Charge transfer with three strictly correlated electrons on 8 sites of a kagome lattice

A finite lattice model has three electrons, at most one per site. Along two unit vectors at 60°, the sites are A (4,0), B (3,1), C (4,1), D (0,2), E (2,2), F (0,3), G (1,3), H (2,3):

        A
       B C
  D   E
   F G H

The Coulomb pair energy 60/r is rounded to w = 60, 35, 30, 23, 20, 17, 17 at squared distances r² = 1, 3, 4, 7, 9, 12, 13. For 0 ≤ x ≤ 0.65 the mean occupations are ρ = A 0.25, B 0.65 − x, C 0.15 + x, D x, E 0.65 − x, F 0.4, G 0.55, H 0.35. A plan is a mixture of configurations (lists of occupied sites) with these means, and V(x) is the least mean repulsion of any plan.

The pair energies are
   B  C  D  E  F  G  H
A 60 60 17 30 17 20 23
B    60 23 60 23 30 35
C       17 35 17 23 30
D          30 60 35 23
E             35 60 60
F                60 30
G                   60

Lower bounds. For a potential u on the sites, let c be the least of repulsion minus summed u over the 56 configurations. Averaging over a plan gives V(x) ≥ c + Σ u_i ρ_i(x), a line of slope u_C + u_D − u_B − u_E. Each u below is optimal at the stated x, and a configuration that attains c is in brackets.
1. At x = 0, u = (27, 67, 35, 0, 72, 7, 39, 42) has c = 110 − 138 = −28 (AEG) and Σuρ = 141.3 − 104x, so V ≥ 113.3 − 104x.
2. At x = 0.65, u = (17, 23, 24, 17, 10, 24, 5, 0) has c = 94 − 65 = 29 (ACF) and Σuρ = 41.65 + 8x, so V ≥ 70.65 + 8x.
3. Lines 1 and 2 cross at x ≈ 0.38, where u = (20, 38, 27, 0, 42, 7, 37, 32) has c = 63 − 52 = 11 (ADH) and Σuρ = 95.4 − 53x, so V ≥ 106.4 − 53x.
4. Lines 1 and 3 cross at x ≈ 0.14, where u = (17, 56, 25, 0, 61, 7, 38, 31) has c = 110 − 116 = −6 (AEG) and Σuρ = 118.6 − 92x, so V ≥ 112.6 − 92x.
5. Lines 2 and 3 cross at x ≈ 0.59, where u = (20, 38, 27, 0, 25, 7, 20, 15) has c = 63 − 35 = 28 (ADH) and Σuρ = 69.05 − 36x, so V ≥ 97.05 − 36x.
6. Lines 1 and 4 cross at x ≈ 0.06, where u = (17, 57, 25, 0, 62, 7, 39, 32) has c = 110 − 118 = −8 (AEG) and Σuρ = 120.8 − 94x, so V ≥ 112.8 − 94x.
7. Lines 3 and 4 cross at x ≈ 0.16, where u = (17, 38, 25, 0, 43, 7, 38, 31) has c = 110 − 98 = 12 (AEG) and Σuρ = 95.2 − 56x, so V ≥ 107.2 − 56x.
8. Lines 3 and 7 cross at x ≈ 0.27, where u = (19, 38, 27, 0, 43, 7, 38, 33) has c = 110 − 100 = 10 (AEG) and Σuρ = 96.7 − 54x, so V ≥ 106.7 − 54x.

Upper bounds. At both ends, and wherever the highest line changes, a plan attains it:
x = 0: 0.3 BFH + 0.2 AEG + 0.2 BEG + 0.1 BEF + 0.1 CEG + 0.05 AEH + 0.05 BCG costs 0.3·88 + 0.2·110 + 0.2·150 + 0.1·118 + 0.1·118 + 0.05·113 + 0.05·113 = 113.3.
Lines 1 and 6, x = 0.5/10 = 0.05: 0.3 BFH + 0.25 AEG + 0.15 CEG + 0.1 BEF + 0.1 BEG + 0.05 BCG + 0.05 BDH costs 0.3·88 + 0.25·110 + 0.15·118 + 0.1·118 + 0.1·150 + 0.05·113 + 0.05·81 = 108.1.
Lines 6 and 4, x = 0.2/2 = 0.1: 0.3 BFH + 0.25 AEG + 0.2 CEG + 0.1 BEF + 0.05 BCG + 0.05 BDG + 0.05 BDH costs 0.3·88 + 0.25·110 + 0.2·118 + 0.1·118 + 0.05·113 + 0.05·88 + 0.05·81 = 103.4.
Lines 4 and 7, x = 5.4/36 = 0.15: 0.3 BFH + 0.25 AEG + 0.15 CEG + 0.1 BDG + 0.1 CEF + 0.05 BCG + 0.05 BDH costs 0.3·88 + 0.25·110 + 0.15·118 + 0.1·88 + 0.1·87 + 0.05·113 + 0.05·81 = 98.8.
Lines 7 and 8, x = 0.5/2 = 0.25: 0.3 BFH + 0.25 AEG + 0.2 CDG + 0.1 CEF + 0.05 BCG + 0.05 BDH + 0.05 CEG costs 0.3·88 + 0.25·110 + 0.2·75 + 0.1·87 + 0.05·113 + 0.05·81 + 0.05·118 = 93.2.
Lines 8 and 3, x = 0.3: 0.3 BFH + 0.25 AEG + 0.25 CDG + 0.1 CEF + 0.05 BCG + 0.05 CDH costs 0.3·88 + 0.25·110 + 0.25·75 + 0.1·87 + 0.05·113 + 0.05·70 = 90.5.
Lines 3 and 5, x = 9.35/17 = 0.55: 0.5 CDG + 0.2 AFH + 0.1 CEF + 0.05 ADH + 0.05 BCG + 0.05 BFH + 0.05 CFH costs 0.5·75 + 0.2·70 + 0.1·87 + 0.05·63 + 0.05·113 + 0.05·88 + 0.05·77 = 77.25.
Lines 5 and 2, x = 26.4/44 = 0.6: 0.55 CDG + 0.2 AFH + 0.1 CFH + 0.05 ADH + 0.05 BCF + 0.05 CEF costs 0.55·75 + 0.2·70 + 0.1·77 + 0.05·63 + 0.05·100 + 0.05·87 = 75.45.
x = 0.65: 0.55 CDG + 0.15 AFH + 0.15 CFH + 0.05 ACF + 0.05 ADH + 0.05 CDF costs 0.55·75 + 0.15·70 + 0.15·77 + 0.05·94 + 0.05·63 + 0.05·94 = 75.85.
Mixing neighbouring plans attains it in between, so V is exact throughout. Its greatest sag below its end-to-end chord is 5.86, and relative to that the largest gap was 214% with 2 lines, 16% with 3, 10% with 4, 5.5% with 5 or 6 and 0.57% with 7.

At a kink two potentials are optimal, so their difference stops a combination of counts n from fluctuating:
x | slope | in every optimal plan
0.05 | −104 → −94 | n(DFG) = 1
0.1 | −94 → −92 | n(ACDF) = 1
0.15 | −92 → −56 | n(BE) = 1
0.25 | −56 → −54 | n(ACH) = 1
0.3 | −54 → −53 | n(A) − n(EGH) = −1
0.55 | −53 → −36 | n(EGH) = 1
0.6 | −36 → 8 | 8n(DF) + 3n(AC) = 11
For any bias b between −36 and 8, V(x) − bx is least at x = 0.6.